A lower bound worked in full for HAlP with P–Al–H at 120°, (3e, 3o)

The model geometry is linear, with these bond lengths in Å: Al–P 2.15; Al–H 1.58. From there the angle P–Al–H is set to 120°. H is the Coulomb Hamiltonian of 3 electrons in the 3 natural orbitals of a ²A′ CASSCF/cc-pVDZ solution, with 13 inner orbitals (11 a′, 2 a″) kept full.

Orbitals (Cs labels; main atomic weights):
1 (a″): π(Al–P); P 3p 70%, Al 3p 29%
2 (a′): in-plane π(Al–P); P 3p 86%, Al 3p 12%
3 (a″): π*(Al–P); Al 3p 66%, P 3p 29%

With E_pq = Σ_σ a†_pσ a_qσ, and leaving out the constant energy of the nuclei and inner orbitals, H = Σ h_pq E_pq + ½ Σ (pq|rs)(E_pq E_rs − δ_qr E_ps). The integrals below, rounded to whole millihartrees (mEh), define this finite model, whose lower bounds say nothing about the continuum. Those not related to them by permutation symmetry are zero.
h₁₁ = −931, h₂₂ = −966, h₃₃ = −663, h₁₃ = 124
(11|11) = 336, (22|22) = 382, (33|33) = 294, (11|22) = 320, (11|33) = 296, (22|33) = 280
(12|12) = 17, (13|13) = 76, (23|23) = 9
(11|13) = −54, (12|23) = −8, (13|22) = −66, (13|33) = −20

Enclose its lowest doublet energy E by a trial state and a certificate short enough to check.

Energy bounds are rounded outwards (lower ones down, upper ones up), and floors on eigenvalues and the certificate's constant are rounded down. Gaps come from the printed energies.

The determinant Φ with occupations |210⟩ has E₀ = 2h₁₁ + h₂₂ + (11|11) + 2(11|22) − (12|12) = −1869. These orthogonal functions have its spin:
E₃₁²Φ/2, with coupling to Φ (13|13) = 76, lies −2h₁₁ + 2h₃₃ − (11|11) + (33|33) − 2(11|22) + 2(22|33) + (12|12) − (23|23) = 422 above it
E₂₁E₃₂Φ, with squared norm 2 and coupling to Φ −h₁₃ − (11|13) + 2(12|23) − (13|22) = −20
On Φ and these, H − E₀ has the lower triangle [0; 76, 422; −20, −30, 359]. The coefficients 1, −0.17, 0.04 give E ≤ −1869 − 14.2618/1.0321 ≤ −1882.81. Full CI, which is numerically exact, gives E ≤ −1883.094, so the correlation energy E₀ − E is 14.094 mEh.

On 3 electrons, H is a sum over pairs of K = (h + h′)/2 + v, where h and h′ act on the pair's two electrons and v is their repulsion. A doublet has on average 1.5 singlet and 1.5 triplet pairs. Each costs at least K's lowest eigenvalue for its spin (the D condition). The normalized pair 11 has 2×(−931)/2 + 336 = −595.0, and 12 has (−931 − 966)/2 + 320 ± 17. Here are K's blocks, as rounded lower triangles, each with a floor on its eigenvalues that was proved by exact elimination.
Singlet 11, 13, 22, 33: [−595.0; 11.3, −425.0; 17.0, −11.3, −584.0; 76.0, 59.4, 9.0, −369.0] ≥ −623.1
Singlet 12, 23: [−611.5; −12.0, −525.5] ≥ −613.2
Triplet 12, 23: [−645.5; −4.0, −543.5] ≥ −645.7
Triplet 13: −577.0
So E ≥ −1.5×623.1 − 1.5×645.7 = −1903.2, a gap of 143% of the correlation energy.

Holes give the Q condition. The full shell has the Fock elements F₁₁ = −931 + 336 + 2×320 − 17 + 2×296 − 76 = 544, F₂₂ = −966 + 382 + 2×320 − 17 + 2×280 − 9 = 590, F₃₃ = −663 + 294 + 2×296 − 76 + 2×280 − 9 = 698 and F₁₃ = −74, and the energy tr(h + F) = −728. Its 3 holes have −F for h and the same repulsion, and form 1.5 singlet and 1.5 triplet pairs.
Singlet 11, 13, 22, 33: [−208.0; −24.0, −249.0; 17.0, −11.3, −208.0; 76.0, 24.0, 9.0, −404.0] ≥ −435.2
Singlet 12, 23: [−230.0; −37.0, −355.0] ≥ −365.2
Triplet 12, 23: [−264.0; 21.0, −373.0] ≥ −377.0
Triplet 13: −401.0
So E ≥ −728 − 1.5×435.2 − 1.5×401.0 = −1982.3, a gap of 704%.

Subtracting squares first does better. Let γ_pq = ⟨E_pq⟩ and Γ_pq,rs = Σ_στ ⟨a†_pσ a†_qτ a_sτ a_rσ⟩ = Γ_qp,sr = Γ_rs,pq in a real state, so that ⟨H⟩ = Σ h_pq γ_pq + ½ Σ (pr|qs) Γ_pq,rs. ‖B‖² is ⟨B†B⟩ summed over any spin components, P†_pq = a†_p↑a†_q↓ + a†_q↑a†_p↓ (one term if p = q), and σ_pq = a†_p σ a_q with Pauli's matrices.
s₁ = ‖σ₁₃ − 0.18σ₃₁ + 0.06σ₂₂‖² = 0.0972γ₁₁ + 0.0108γ₂₂ + 3γ₃₃ − 2.0648Γ₁₃,₁₃ − 1.0324Γ₁₃,₃₁ − 0.0108Γ₂₂,₂₂ + 1.08Γ₁₁,₃₃ − 0.1968Γ₁₂,₂₃ − 0.0984Γ₁₂,₃₂
s₂ = ‖P†₂₂ + 0.3P†₁₁ + 0.05P†₃₃‖² = 1.0925 − 0.09γ₁₁ − γ₂₂ − 0.0025γ₃₃ + 0.045Γ₁₁,₁₁ + 0.5Γ₂₂,₂₂ + 0.00125Γ₃₃,₃₃ + 0.3Γ₁₁,₂₂ + 0.015Γ₁₁,₃₃ + 0.05Γ₂₂,₃₃
s₃ = ‖P†₁₂ − 0.12P†₂₃‖² = 2.0288 − γ₁₁ − 1.0144γ₂₂ − 0.0144γ₃₃ + 0.24γ₁₃ + Γ₁₂,₁₂ + Γ₁₂,₂₁ + 0.0144Γ₂₃,₂₃ + 0.0144Γ₂₃,₃₂ − 0.24Γ₁₂,₂₃ − 0.24Γ₁₂,₃₂

In ⟨H⟩ − 64.7s₁ − 55.4s₂ − 8.6s₃, these coefficients change:
constant: −1.0925×55.4 − 2.0288×8.6 ≥ −77.98
γ₁₁: −931 − 0.0972×64.7 + 0.09×55.4 + 8.6 ≈ −923.7
γ₂₂: −966 − 0.0108×64.7 + 55.4 + 1.0144×8.6 ≈ −902.57
γ₃₃: −663 − 3×64.7 + 0.0025×55.4 + 0.0144×8.6 ≈ −856.84
γ₁₃: 248 − 0.24×8.6 ≈ 245.94
Γ₁₁,₁₁: 168 − 0.045×55.4 ≈ 165.51
Γ₁₂,₁₂: 320 − 8.6 = 311.4
Γ₁₂,₂₁: 17 − 8.6 = 8.4
Γ₁₃,₁₃: 296 + 2.0648×64.7 ≈ 429.59
Γ₁₃,₃₁: 76 + 1.0324×64.7 ≈ 142.8
Γ₂₂,₂₂: 191 + 0.0108×64.7 − 0.5×55.4 ≈ 164
Γ₂₃,₂₃: 280 − 0.0144×8.6 ≈ 279.88
Γ₂₃,₃₂: 9 − 0.0144×8.6 ≈ 8.88
Γ₃₃,₃₃: 147 − 0.00125×55.4 ≈ 146.93
Γ₁₁,₂₂: 17 − 0.3×55.4 = 0.38
Γ₁₁,₃₃: 76 − 1.08×64.7 − 0.015×55.4 ≈ 5.29
Γ₁₂,₂₃: −16 + 0.1968×64.7 + 0.24×8.6 ≈ −1.2
Γ₁₂,₃₂: −132 + 0.0984×64.7 + 0.24×8.6 ≈ −123.57
Γ₂₂,₃₃: 9 − 0.05×55.4 = 6.23
Sharing each, unrounded, among its equal moments gives new integrals, and a new K.
Singlet 11, 13, 22, 33: [−592.69; 10.58, −317.88; 0.38, −11.31, −574.58; 5.29, 58.67, 6.23, −562.98] ≥ −593.64
Singlet 12, 23: [−593.34; −0.90, −590.95] ≥ −593.65
Triplet 12, 23: [−610.14; −0.30, −608.71] ≥ −610.21
Triplet 13: at least −603.48
So E ≥ −77.98 − 1.5×593.65 − 1.5×610.21 = −1883.77, a gap of 4.8%, and with the short trial state −1883.77 ≤ E ≤ −1882.81.

What each square buys, with the weights optimized afresh each time:
square | E ≥ with those up to it | E ≥ with all but it
s₁ | −1893.8 | −1894.5
s₂ | −1889.2 | −1893.8
s₃ | −1883.8 | −1889.2

A semidefinite program over all squares of aa, a†a† and a†a (DQG) certifies −1883.416 (a gap of 2.3%, in 0.02 s). Adding T1 and T2′, the sums of two squares of cubic operators whose three-electron terms cancel, gives −1883.095 (exact but for rounding).